Using the spin of an open shell in a 2-RDM bound: one C–C σ and one π bond and one unpaired electron of the propargyl radical with its C1–C2 bond stretched to 1.90 Å

The propargyl radical (C₃H₃, SMILES C#C[CH2], with its heavy atoms numbered from the left), with its C1–C2 bond stretched from 1.22 to 1.90 Å. It lies in the yz plane. We keep 5 electrons in 5 localized ROHF/cc-pVDZ orbitals of the doublet, and freeze the other 16. Filled in the mean field: 1 = σ(C1–C2), 2 = πy(C1–C2). Half filled: 3 = px(C1). Empty: 4 = πy*(C1–C2), 5 = σ*(C1–C2).

H = Σ h_pq E_pq + ½ Σ (pq|rs)(E_pq E_rs − δ_qr E_ps), where E_pq = a_p†a_q + b_p†b_q, and a and b annihilate up and down electrons. Our bounds are for this finite model, defined by these rounded integrals, with h_pq = h_qp, (pq|rs) = (qp|rs) = (rs|pq) and all others zero. All energies are in millihartree.
h11 = −2402, h22 = −1840, h33 = −1917, h44 = −1733, h55 = −1975, h15 = −112, h24 = −107
(11|11) = 570, (11|22) = 416, (11|33) = 405, (11|44) = 439, (11|55) = 575, (22|22) = 387, (22|33) = 380, (22|44) = 403, (22|55) = 438, (33|33) = 548, (33|44) = 366, (33|55) = 455, (44|44) = 457, (44|55) = 472, (55|55) = 626
(12|12) = 46, (13|13) = 29, (14|14) = 28, (15|15) = 163, (23|23) = 15, (24|24) = 145, (25|25) = 27, (34|34) = 12, (35|35) = 30, (45|45) = 38
(11|15) = −18, (11|24) = −18, (22|15) = 15, (22|24) = 20, (33|15) = 116, (33|24) = 119, (44|15) = −29, (44|24) = −33, (55|15) = 12, (55|24) = 6
(12|14) = −9, (12|25) = 3, (12|45) = 38, (13|35) = 27, (14|25) = 25, (14|45) = −11, (15|24) = 120, (23|34) = 13

How cheaply can we narrow the window on the energy E of the lowest doublet, and how much comes from its spin alone? The variational 2-RDM (two-electron reduced density matrix) lower bound, or bootstrap, is a semidefinite program. Its unknowns are the one- and two-body moments (expectation values), and it minimizes ⟨H⟩ under conditions that the true state meets. The moments that it finds, the minimizer, need not be those of any state. They can be taken real, and averaged over spin rotations and the changes of orbitals' signs that leave H unchanged. For an open shell, averaging over rotations makes the program smaller but the bound weaker. We start with the sum rules ⟨N⟩ = 5, ⟨E_pq N⟩ = 5⟨E_pq⟩ and ⟨S²⟩ = ¾, and with ⟨O†O⟩ ≥ 0 for every O that removes two electrons (the P condition), adds two (Q) or moves one (G). Our plan from the start is to take the state with Sz = S in place of the average over rotations. In the first step we compare that with some cheap conditions, and then we set a target for the gap. At each later step we try further conditions, going on to larger ones, up to a limit, if none gains much. We shortlist them by their results, and from that list keep the cheapest that meets the target, or else the cheapest that gains at least half as much as the best.

For orbital 1, say, α1 = a1†a1, β1 = b1†b1, α1′ = 1 − α1, n1 = E11, m1 = 2 − n1, S1 is its spin, and z1, s1 and d1 project on zero, single and double occupation. A configuration lists the number of electrons in each orbital. The upper bound comes from a trial state, here the lowest doublet eigenvector, at −6451.81. Its main configurations, with their weights rounded down, are 22100 82.6%, 20120 7.4%, 21110 4.3%, 11111 2.7%, 02102 1.3%, 12101 0.87%. Numbers are computed in floating point unless they are called proved. Proved bounds are rounded outwards. Unproved energies and gains can be off by 1 in their last digit, as we round them so that they add up. Working uses the printed numbers, an expectation value given without working uses the unrounded moments, and a 0 may be a small number rounded.

Step 1. P, Q and G give −6464.77, which leaves a gap of 12.96. We show a few of the moments, rounded, in units of 10⁻³. We mostly pick ones that differ a lot from the trial state's, or that a test below depends on.
moment | meaning | trial state | minimizer
d5 | σ*(C1–C2) doubly occupied | 19 | 30
z1 | σ(C1–C2) empty | 18 | 27
S1·S2 | spin correlation of σ(C1–C2) and πy(C1–C2) | −18 | −28
S2·S3 | spin correlation of πy(C1–C2) and px(C1) | −4 | 8
S4·S5 | spin correlation of πy*(C1–C2) and σ*(C1–C2) | −18 | −25
E51² | a pair from σ(C1–C2) to σ*(C1–C2) | −255 | −290
E51E42 | electrons from σ(C1–C2) to σ*(C1–C2) and from πy(C1–C2) to πy*(C1–C2) | −229 | −301
Against the trial state, the minimizer changes the terms of H that move no electrons by +10.6. Among the others, it saves most on moving two electrons from σ(C1–C2) and πy(C1–C2) to πy*(C1–C2) and σ*(C1–C2) (−14.9), then a pair from σ(C1–C2) to σ*(C1–C2) (−5.7).

In this step we search separately for inequalities that involve the total spin, and reserve up to two numbered tests for them, even if other kinds of test promise more. To find the other numbered tests, we scan thousands of simple inequalities and equations at the minimizer, and pick a few that it breaks, favouring short ones with a large estimated gain.

(1) Let T = S1 + S5, the spin of σ(C1–C2) and σ*(C1–C2), and R = S − T. They must couple to spin ½, so T·S = ½(S² + T² − R²) is 0 if T² = 0, and otherwise has these ranges: T² = ¾, −¼ to ¾; T² = 2, −½ to 1. So T² + 3 T·S ≥ 0.
⟨T²⟩ = ⟨¾ s1 + ¾ s5 + 2 S1·S5⟩ = ¾(28) + ¾(24) + 2(−12) = 15
⟨T·R⟩ = ⟨S1·S2 + S1·S3 + S1·S4 + S2·S5 + S3·S5 + S4·S5⟩ = −28 + (−6) + 9 + 9 + 6 + (−25) = −35
With T·S = T² + T·R, ⟨T² + 3 T·S⟩ = ⟨4 T² + 3 T·R⟩ = 4(15) + 3(−35) = −45, which is impossible. The trial state gives 68. Mixing in 45/113 ≈ 40% of the trial state would repair it, so alone it can close at most that much of the gap.

(2) While σ(C1–C2) holds one electron, the other orbitals have spin 0 or 1, to make ½ in all. Then S1·S = ½(S² + S1² − (S − S1)²) is ¾ or −¼. So S1·S ≥ −¼ s1.
⟨S1·S⟩ = ⟨¾ s1 + S1·S2 + S1·S3 + S1·S4 + S1·S5⟩ = ¾(28) + (−28) + (−6) + 9 + (−12) = −16
⟨¼ s1 + S1·S⟩ = ¼(28) + (−16) = −9, which is impossible. The trial state gives 8.8. So alone it can close at most 9/17.8 ≈ 51% of the gap.

(3) The spin of σ*(C1–C2) can't pair fully with σ(C1–C2) and πy*(C1–C2) at once. They have spin j ≤ 1, and its product with a spin ½ is at least −(j + 1)/2. So S5·(S1 + S4) ≥ −s5.
⟨s5 + S1·S5 + S4·S5⟩ = 24 + (−12) + (−25) = −13, which is impossible. The trial state gives 12.9.

Erdahl's T1 condition is ⟨O†O + OO†⟩ ≥ 0 for any sum O of products of three annihilators. The three-body terms cancel. Braces limit O to some orbitals. Three sets in braces give the orbitals for each of O's three factors. We can ask that a few orbitals have a positive reduced density matrix, with only the electron numbers and spins that the other orbitals can complete. Its higher moments are new unknowns, shared with any other condition on those orbitals.
A condition's cost is its number of Lagrange multipliers: one for an equation or inequality, and r(r + 1)/2 for each spin block with r rows, which makes 1000 for P, Q and G. Its least eigenvalue is that of its matrix at the current minimizer, in the moments' units, with a row for each distinct product of operators. Its gain is the rise in the bound when we add it and solve again. A density matrix has a row for each allowed state. Higher moments are chosen to make the least eigenvalue as large as possible, even where kept conditions share them.
Instead of averaging over rotations, we can take the member |ψ⟩ of the multiplet with Sz = S. Its up and down moments are then separate unknowns, the sum rules say that N↑ − 3, N↓ − 2 and S₊ = Σ a_p†b_p annihilate it, and each block has one change in Sz instead of one spin.
To search for good orbitals for a type of condition, we estimate the gains of many choices, solve with up to three of the most promising, and list the best. Other candidates may just take the orbitals of a numbered test. In all we solve with 14 conditions, and list 9.
condition | cost | least eigenvalue | gain
(2) alone | 1 | – | 0.19
(1) alone | 1 | – | 0.19
(1) for every choice of orbitals | 10 | – | 0.19
density matrix of {1,2} | 15 | −1.2 | 0.30
(3) for every choice of orbitals | 30 | – | 0.90
T1 on {1,3,5} | 37 | −17 | 2.17
T1 on {1}{2,5}{1,2,4,5} | 61 | −7.0 | 2.79
density matrices of {1,2,5}, {1,3,5} and {2,3,4} | 309 | −2.8 | 7.40
P, Q and G for Sz = S | 2795 | – | 7.45
Taking Sz = S gains most in this table, but we put a low cap on the others' cost. Adding all of T1 instead would gain 10.12 at a cost of 875. As planned, we take Sz = S from now on, and the gap falls to 5.51. We set a target of 1.5.

Step 2. The unit is now 10⁻⁴.
moment | meaning | trial state | minimizer
m1n5 | holes in σ(C1–C2) times electrons in σ*(C1–C2) | 1083 | 1260
α2 − β2 | spin density of πy(C1–C2) | 460 | 533
α3 − β3 | spin density of px(C1) | 9366 | 9283
S3·S4 | spin correlation of px(C1) and πy*(C1–C2) | −338 | −409
E51E42 | electrons from σ(C1–C2) to σ*(C1–C2) and from πy(C1–C2) to πy*(C1–C2) | −2289 | −2727

(4) In a doublet, the spins of σ(C1–C2) and πy(C1–C2) are correlated equally along every axis, since 3 S1z S2z − S1·S2 has spin 2, which can't couple ½ to ½.
⟨3 S1z S2z − S1·S2⟩ = ⟨½ α1′α2′ − ½ β1′α2′ − ½ α1′β2′ + a1†b2†b1a2 + ½ β1′β2′⟩ = ½(32) − ½(158) − ½(236) + 126 + ½(81) = −14.5, which is impossible.

(5) This tests the amplitude for moving two electrons from πy(C1–C2) and πy*(C1–C2) to σ(C1–C2) and σ*(C1–C2) with the T1 operators u = a1b1b5 and v = b1b2a4, writing (u,v) for ⟨u†v + vu†⟩.
(u,u) = ⟨α1β1β5 + α1′β1′β5′⟩ = ⟨β5 + α1′β1′ − α1′β5 − β1′β5⟩ = 356 + 225 − 258 − 312 = 11
(v,v) = ⟨β1β2α4 + β1′β2′α4′⟩ = ⟨α4 + β1′β2′ − β1′α4 − β2′α4⟩ = 1259 + 81 − 163 − 1191 = −14, which is already impossible
(u,v) = ⟨a1†b5†b2a4⟩ = −55
For O = u + v, (O,O) = 11 + (−14) + 2(−55) = −113, which is impossible. The trial state gives 12.9.

T2 is like T1, but for products of a creator followed by two annihilators. Spin-resolved P, Q and G count only the part of O|ψ⟩ whose spin equals its Sz = M ≥ 0. With O′ = [S₊, O] and O″ = [S₊, O′], its squared norm is ⟨O†O⟩ − ⟨O′†O′⟩/(2M + 2) + ⟨O″†O″⟩/(2(2M + 2)(2M + 3)). The quadrupole sum rules say that all two-body operators of spin 2 have zero expectation in a doublet.
We solve with 13 conditions, and list 9.
condition | cost | least eigenvalue | gain
(5) alone | 1 | – | 0.30
quadrupole sum rules | 55 | – | 0.42
T1 on {1,3,5} | 92 | −74 | 0.78
T2 on {1,3} | 116 | −21 | 0.02
T2 on {2,3,4}†{5}{1,5} | 168 | −66 | 0.68
density matrix of {1,4,5} | 205 | – | 1.33
spin-resolved Q | 380 | −15 | 0.09
spin-resolved P | 380 | −16 | 0.12
spin-resolved G | 1600 | −36 | 0.49
We keep T1 on {1,3,5}, and the gap falls to 4.73.

Step 3.
moment | meaning | trial state | minimizer
α1 − β1 | spin density of σ(C1–C2) | −7 | −30
α2 − β2 | spin density of πy(C1–C2) | 460 | 500
S1·S4 | spin correlation of σ(C1–C2) and πy*(C1–C2) | 55 | 86
S1·S5 | spin correlation of σ(C1–C2) and σ*(C1–C2) | −66 | −94
E51E42 | electrons from σ(C1–C2) to σ*(C1–C2) and from πy(C1–C2) to πy*(C1–C2) | −2289 | −2673

(6) In a doublet, the spins of πy(C1–C2) and px(C1) are correlated equally along every axis, since S2·S3 − 3 S2z S3z has spin 2, which can't couple ½ to ½.
⟨S2·S3 − 3 S2z S3z⟩ = ⟨½ α2′α3 − ½ β2′α3 − ½ α2′β3 − a2†b3†b2a3 + ½ β2′β3⟩ = ½(925) − ½(1165) − ½(30) − 35 + ½(287) = −26.5, which is impossible.

T2′ extends T2 by letting each of its two squares add its own single annihilators, on any of the same orbitals, to O.
We solve with 23 conditions, and list 12. From a long list like this one we also drop some at random, but never the best of all.
condition | cost | least eigenvalue | gain
quadrupole sum rules | 55 | – | 0.25
T1 on {1,2,5} | 92 | −27 | 0.32
T2 on {1,5}†{2,4}{2,4} | 116 | −51 | 0.29
density matrix of {1,4,5} | 205 | – | 0.75
T2′ on {1,3} | 216 | −12 | 0.02
spin-resolved P | 380 | −15 | 0.06
spin-resolved Q | 380 | −15 | 0.10
T2 on {1,5}†{2,4}{2,3,4} | 548 | −51 | 0.57
T1 on {1,2,4,5} | 620 | −74 | 2.83
density matrices of {1,2,4}, {1,2,5}, {1,4,5} and {2,4,5} | 820 | – | 1.54
T2 on {2,4,5}†{1,2}{4,5} | 1488 | −46 | 0.63
spin-resolved G | 1600 | −36 | 0.35
We keep T1 on {1,2,4,5}, and the gap falls to 1.90.

Step 4.
moment | meaning | trial state | minimizer
s3 | px(C1) singly occupied | 10000 | 9978
m1n5 | holes in σ(C1–C2) times electrons in σ*(C1–C2) | 1083 | 1138
α2 − β2 | spin density of πy(C1–C2) | 460 | 473
α3 − β3 | spin density of px(C1) | 9366 | 9343
E51E42 | electrons from σ(C1–C2) to σ*(C1–C2) and from πy(C1–C2) to πy*(C1–C2) | −2289 | −2523
Against the trial state, the minimizer changes the terms of H that move no electrons by +3.25. Among the others, it saves most on moving two electrons from σ(C1–C2) and πy(C1–C2) to πy*(C1–C2) and σ*(C1–C2) (−4.81).

(7) This tests the amplitude for moving two electrons from πy(C1–C2) and πy*(C1–C2) to σ(C1–C2) and σ*(C1–C2) with the T1 operators u = a1b1b5, v = b1a3b3 and w = a1b2b4.
(u,u) = ⟨α1β1β5 + α1′β1′β5′⟩ = ⟨β5 + α1′β1′ − α1′β5 − β1′β5⟩ = 335 + 187 − 224 − 281 = 17
(v,v) = ⟨β1α3β3 + β1′α3′β3′⟩ = ⟨β1′ − β1′α3 − β1′β3 + α3β3⟩ = 386 − 308 − 81 + 13 = 10
(w,w) = ⟨α1β2β4 + α1′β2′β4′⟩ = ⟨β4 + α1′β2′ − α1′β4 − β2′β4⟩ = 1116 + 191 − 139 − 1077 = 91
(u,v) = ⟨−a1†b5†b3a3⟩ = 12
(u,w) = ⟨b1†b5†b4b2⟩ = −37
(v,w) = 0
For O = 3u − 2v + w, (O,O) = 9(17) + 4(10) + 91 − 12(12) + 6(−37) − 4(0) = −82, which is impossible. The trial state gives 20.7. So alone it can close at most 82/102.7 ≈ 80% of the gap.

(8) In a doublet, the spins of σ(C1–C2) and πy(C1–C2) are correlated equally along every axis, since S1·S2 − 3 S1z S2z has spin 2, which can't couple ½ to ½.
⟨S1·S2 − 3 S1z S2z⟩ = ⟨−½ α1′α2′ + ½ β1′α2′ + ½ α1′β2′ − a1†b2†b1a2 − ½ β1′β2′⟩ = −½(34) + ½(147) + ½(191) − 128 − ½(65) = −8.5, which is impossible.

We solve with 20 conditions, and list 12.
condition | cost | least eigenvalue | gain
(7) alone | 1 | – | 0.03
(7) with any coefficients | 6 | −6.6 | 0.03
quadrupole sum rules | 55 | – | 0.24
density matrix of {1,3,5} | 205 | – | 0.17
spin-resolved P | 380 | −2.4 | 0.01
spin-resolved Q | 380 | −3.4 | 0.01
density matrices of {1,2,4}, {1,2,5}, {1,4,5} and {2,4,5} | 820 | – | 0.20
T2 on {1,3,5} | 1422 | −11 | 0.03
T2 on {1,2,4,5}†{3}{2,4,5} | 1488 | −18 | 0.11
spin-resolved G | 1600 | −1.6 | 0.02
all of T1 | 2660 | −23 | 0.45
T2′ on {1,2,3,4}†{4,5}{3,4,5} | 3126 | −12 | 0.38
The last addition has cut the gain of spin-resolved G from 0.35 to 0.02. We keep all of T1, and the gap falls to 1.45.

That meets the target. All three spin-resolved conditions and the quadrupole sum rules, in place of our additions, would leave 4.62. Leaving out each addition in turn would lose 0.00, 0.00 and 0.45. So T1 on {1,2,4,5}, the costliest that the target can spare, could now be dropped, which would save 620 and leave a gap of 1.45. For comparison, P, Q and G for Sz = S would leave 0.41 with all of T2′ at a cost of 36960.

For the conditions that we kept, the Lagrange multipliers write H as a constant plus terms with nonnegative expectation values (a sum-of-squares certificate, too long to print). Rounding them and the trial state, checking in exact arithmetic and rounding the result outwards proves −6453.27 ≤ E ≤ −6451.81.
Evaluating the certificate in the trial state shows where the remaining gap is, rounded so as to add up: 0.19 in P, 0.21 in Q, 0.83 in G, 0.01 in T1 on {1,2,4,5} and 0.21 in all of T1. The other condition has under 0.01.